Ground-state conditions on ⟨X⟩ for the transverse-field Ising ferromagnet on the doubly decorated square lattice, J = (−1, −1), h = 0.8

Spins 1/2 with Pauli matrices X, Y, Z sit on the infinite square lattice with two extra sites in a row on every bond. Its 2D cell has five sites (A, B1 to B4), and B2(−1,0) is B2 shifted by (−1,0) cells. Each cell's six bonds form two symmetry classes:
class 1, J₁ = −1: A–B1, A–B2, A–B3, A–B4 (making four-arm stars)
class 2, J₂ = −1: B1–B2(−1,0), B3–B4(0,−1) (making dimers)
H = Σ J ZᵢZⱼ − h Σ Xᵢ counts each bond once, with h = 0.8. Bound x(A), the mean of ⟨X⟩ over the A sites, from both sides, for every periodic state that has the least energy per site, e.

Bounds and ranges are rounded outwards (lower ends down, upper ends up). Widths and percentages come from the printed numbers.

Let z₁, z₂ be the means of ⟨ZZ⟩ over each class and x(A), x(B) those of ⟨X⟩ over each letter's sites. Then e = −0.8 z₁ − 0.4 z₂ − 0.16 x(A) − 0.64 x(B). A ground state is stationary, ⟨[H, O]⟩ = 0 for any local O. It is also stable, ⟨P†[H, P]⟩ ≥ 0, as no local operator P can lower its energy (Bratteli–Kishimoto–Robinson). Both conditions are linear in the state, so they survive averaging over symmetries.

Call A site 0 and its neighbours B1, B2, B3, B4 sites 1 to 4. Then
  [H, Z₀]/2i = 0.8 Y₀
  [H, Y₀]/2i = −0.8 Z₀ + X₀Z₁ + X₀Z₂ + X₀Z₃ + X₀Z₄
For P = aZ₀ + ibY₀, stability reads a²(0.8 x(A)) + 2ab(0.8) + b²(0.8 x(A) + 4z₁) ≥ 0 for all real a and b. So x(A) > 0 and, since |⟨ZZ⟩| ≤ 1, the determinant gives 0.8 x(A)² + 4x(A) ≥ 0.8. That alone proves x(A) ≥ 0.192.
Stationarity of Y₀Z₁, with equivalent strings merged, is
  x(A) + 0.8 ⟨Y₀Y₁⟩ − 0.8 z₁ + ⟨X₀Z₁Z₂⟩ + 2⟨X₀Z₁Z₃⟩ = 0.

Any state bounds e from above. These repeat a unit along the given cell vectors, perhaps with commuting or disjoint gates on top, so that interval arithmetic can evaluate them on the infinite lattice.
optimized unit | repeated by | e ≤
five unentangled spins | (1,0) (0,1) | −1.3425
five spins with 6 commuting gates exp(−iθSᶻSᶻ), one a bond, in local axes | (1,0) (0,1) | −1.3453
one 10-site cluster | (1,1) (1,−1) | −1.3450
one 10-site cluster joined by two 4-site gates | (1,1) (1,−1) | −1.3454

The matrix ⟨P†Q⟩ over any list of operators is positive semidefinite in every state. A ground state averaged over symmetries keeps its energy, so entries can be equated under translations and 8 point operations, and many vanish or coincide by spin symmetries and time reversal. Optimizing over the remaining entries, or moments, is a semidefinite program, whose dual certificate is verified in interval arithmetic. Lists are centred on A and B1, with 1 included, and reach is the sum of an operator's sites' distances from the centre, in bonds. This positivity uses X, Y, Z to reach 5 (111+93); H's own bond strings to reach 7 (24+18); other Pauli strings on bonds to reach 3 (64+48); products of spins two steps apart to reach 2 (90+45). Stability uses X, Y, Z to reach 3 (39+39); bond strings to reach 1 (36+18). The equations come from those short products O of two listed operators whose commutator needs no new moment. Each row minimizes and maximizes x(A), and also e where no trial energy is assumed.
row | constraints | moments | equations | x(A) | width, of the possible 2 | e | seconds for x(A)
1 | positivity, and e at most the unentangled state's | 1396 | 0 | 0.129 to 0.335 | 10% | ≥ −1.3465 | 6
2 | positivity, and e at most the best trial state's | 1396 | 0 | 0.181 to 0.287 | 5.3% | ≥ −1.3465 | 6
3 | positivity and stationarity, with no trial state | 1396 | 90 | −1.000 to 1.000 | 100% | −1.3463 to 1.3463 | 3
4 | row 3, and stability for P on one site | 1396 | 90 | 0.212 to 0.777 | 28% | −1.3463 to −0.8540 | 5
5 | row 3, and stability for sums of one-site operators | 1396 | 90 | 0.214 to 0.688 | 24% | −1.3463 to −0.9296 | 4
6 | row 5, with bond strings in those sums | 1472 | 126 | 0.223 to 0.555 | 17% | −1.3463 to −1.0968 | 9
7 | row 6 without stationarity | 1472 | 0 | 0.222 to 0.590 | 18% | −1.3464 to −1.0680 | 8
8 | row 6, and e at most the best trial state's | 1472 | 126 | 0.223 to 0.238 | 0.75% | ≥ −1.3463 | 8
9 | row 8 with longer lists | 3543 | 546 | 0.224 to 0.230 | 0.30% | ≥ −1.3457 | 79

Row 9 takes other Pauli strings on bonds to reach 5 (96+96); three-spin products to reach 2 (162+27) for positivity and X, Y, Z to reach 5 (111+93); bond strings to reach 3 (72+54) for stability. The trial energy alone (row 2) leaves a window of 0.106, stability and stationarity alone (row 6) leave 0.332, and together (row 8) they leave 0.015. With no wavefunction at all, the conditions prove e ≤ −1.0968, which is weaker than even the unentangled state.

The rows' certificates aren't printed. Row 9 gives the best lower bound on e, and a trial state the best upper one. So −1.3457 ≤ e ≤ −1.3454. Quantum Monte Carlo on 980 sites at temperature 1/10 gives an uncertified −1.3458 ± 0.0003, which is 0.0001 below the lower bound, but within its error of it.
The result is 0.224 ≤ x(A) ≤ 0.230, from row 9. The unentangled state has 0.212, which is ruled out, and the best trial state has 0.224. Row 8 also bounds other symmetry-averaged means:
mean | proved range
z₁ | 0.883 to 0.892
z₂ | 0.840 to 0.849
x(B) | 0.402 to 0.413
ZZ on A–B1(1,0) (2 steps apart) | 0.878 to 0.889
ZZ on A–A(1,0) (3 steps apart) | 0.935 to 0.949
ZZ on A–B1(0,1) (4 steps apart) | 0.872 to 0.890

At other fields, row 6 needs no trial state to give:
h | x(A) | e | width of e's range, relative to its lower end
0.2 | 0.050 to 0.344 | −1.2091 to −0.6202 | 49%
0.4 | 0.102 to 0.413 | −1.2362 to −0.7787 | 37%
0.6 | 0.159 to 0.483 | −1.2817 to −0.9358 | 27%
1 | 0.300 to 0.627 | −1.4303 to −1.2630 | 12%
1.2 | 0.392 to 0.693 | −1.5348 to −1.4340 | 6.6%
1.6 | 0.638 to 0.800 | −1.8092 to −1.7874 | 1.2%